Certified correlations of the spin-(½, 1) Heisenberg dimerized J₁–J₂ chain

Each cell n ∈ ℤ has spins aₙ and bₙ of lengths ½ and 1 (ħ = 1), and

H = Σₙ [aₙ·bₙ + 1.5 bₙ·aₙ₊₁ + 0.5 (aₙ·aₙ₊₁ + bₙ·bₙ₊₁)].

Bound the mean of O = aₙ·bₙ, averaged over n, in every ground state, and then other correlations.

Bounds are rounded outwards (lower ones down, upper ones up). Widths come from the printed bounds.

The spectrum of O runs from −1 to 0.5. A matrix-product state of bond dimension χ = 48 has energy at most U = −1.7293 per cell. A ground state of H is a trial state for H + tΣₙO, so if that operator's energy is at least L(t), then t⟨O⟩ ≥ L(t) − U.

For t = 0.25, that operator is the sum of the translates of

K = 0.5 a₂·b₂ + 0.75 a₃·b₃ + 0.4 b₁·a₂ + 0.9 b₂·a₃ + 0.2 b₃·a₄ + 0.2 a₂·a₃ + 0.3 a₃·a₄ + 0.2 b₁·b₂ + 0.3 b₂·b₃.

The lowest sectors of K begin at −1.767 for total spin ½, −1.660 for 3/2 and −1.385 for 5/2. So ⟨O⟩ ≥ (−1.767 + 1.7293)/0.25 ≥ −0.151.

For t = −0.5, take

K = 0.43 a₂·b₂ + 0.07 a₃·b₃ + 0.14 b₁·a₂ + 1.36 b₂·a₃ + 0.5 a₂·a₃ + 0.29 b₁·b₂ + 0.21 b₂·b₃.

The lowest sectors of K begin at −1.687 for total spin 0, −1.9121 for 1 and −1.9117 for 2. So ⟨O⟩ ≤ (−1.913 + 1.7293)/(−0.5) ≤ 0.368.

Averaged over translations, any state's density matrix on the consecutive sites a₁, b₁, a₂, b₂, a₃, b₃, a₄, b₄, a₅ (written a₁…a₅) has equal marginals on its first and last seven spins. Minimizing the energy over all such matrices, at round values of t picked with hindsight from the optimization below, gives:

t | L(t) | ⟨O⟩
−1 | −2.058 | ≤ 0.329
−0.5 | −1.879 | ≤ 0.300
−0.2 | −1.7895 | ≤ 0.301
0.1 | −1.7226 | ≥ 0.067
0.2 | −1.7073 | ≥ 0.110
0.5 | −1.850 | ≥ −0.242

With t optimized for each side, and shown rounded, the interval closes as follows. Each row rests on separate certificates, which are not printed. At infinite t, H drops out, which leaves a bound on O alone, such as an end of its spectrum. Widths are fractions of the operator's spectral range.

best cluster tried of each length, by L(0) | L(0) | best t (lower, upper) | ⟨O⟩ | width | time
b₁…a₃ | −1.87501 | 0.266, −∞ | −0.340 to 0.5 | 56% | 0.09 s
b₁…b₃ | −1.770 | 0.157, −0.67 | −0.066 to 0.358 | 28% | 0.2 s
b₁…a₄ | −1.75001 | 0.1555, −0.416 | 0.056 to 0.330 | 18% | 0.2 s
a₁…a₄ | −1.75001 | 0.1729, −0.44 | 0.073 to 0.325 | 17% | 0.2 s
a₁…b₄ | −1.75001 | 0.2009, −0.44 | 0.085 to 0.325 | 16% | 0.7 s
a₁…a₅ | −1.742 | 0.196, −0.3278 | 0.110 to 0.292 | 12% | 4 s

Without any U, a₁…a₅ allows −1 to 0.5; with U = −0.973 (χ = 1), −1 to 0.5; with U = −1.627 (χ = 2), −0.374 to 0.423; with U = −1.718 (χ = 4), 0.053 to 0.321; with U = −1.7276 (χ = 8), 0.101 to 0.297.

The same method bounds other means. The last two columns, from the density matrix that gives L(0) and from the trial state, are uncertified.

operator | spectral range | proved on a₁…a₅ | width | at L(0) | trial state
aₙ·bₙ | 1.5 | 0.110 to 0.292 | 12% | 0.209 | 0.181
bₙ·aₙ₊₁ | 1.5 | −1 to −0.959 | 2.7% | −0.998 | −0.992
aₙ·aₙ₊₁ | 1 | −0.124 to 0.012 | 14% | −0.054 | −0.056
bₙ·bₙ₊₁ | 3 | −0.970 to −0.725 | 8.2% | −0.855 | −0.788
aₙ·bₙ₊₁ | 1.5 | −0.211 to 0.036 | 16% | −0.087 | −0.033
bₙ·aₙ₊₂ | 1.5 | 0.129 to 0.307 | 12% | 0.221 | 0.219
aₙ·aₙ₊₂ | 1 | −0.032 to 0.083 | 12% | 0.026 | 0.016
bₙ·bₙ₊₂ | 3 | 0.147 to 0.573 | 14% | 0.390 | 0.284
aₙ·bₙ₊₂ | 1.5 | −0.036 to 0.238 | 18% | 0.121 | 0.041

These averages over n have consequences. The term aₙ·bₙ has a positive mean energy, at least 0.110. The spins bₙ and aₙ₊₁ are entangled for at least some n, as −0.959 < −0.5, the limit for separable states. The signs of ⟨aₙ·aₙ₊₁⟩, ⟨aₙ·bₙ₊₁⟩, ⟨aₙ·aₙ₊₂⟩ and ⟨aₙ·bₙ₊₂⟩ stay open.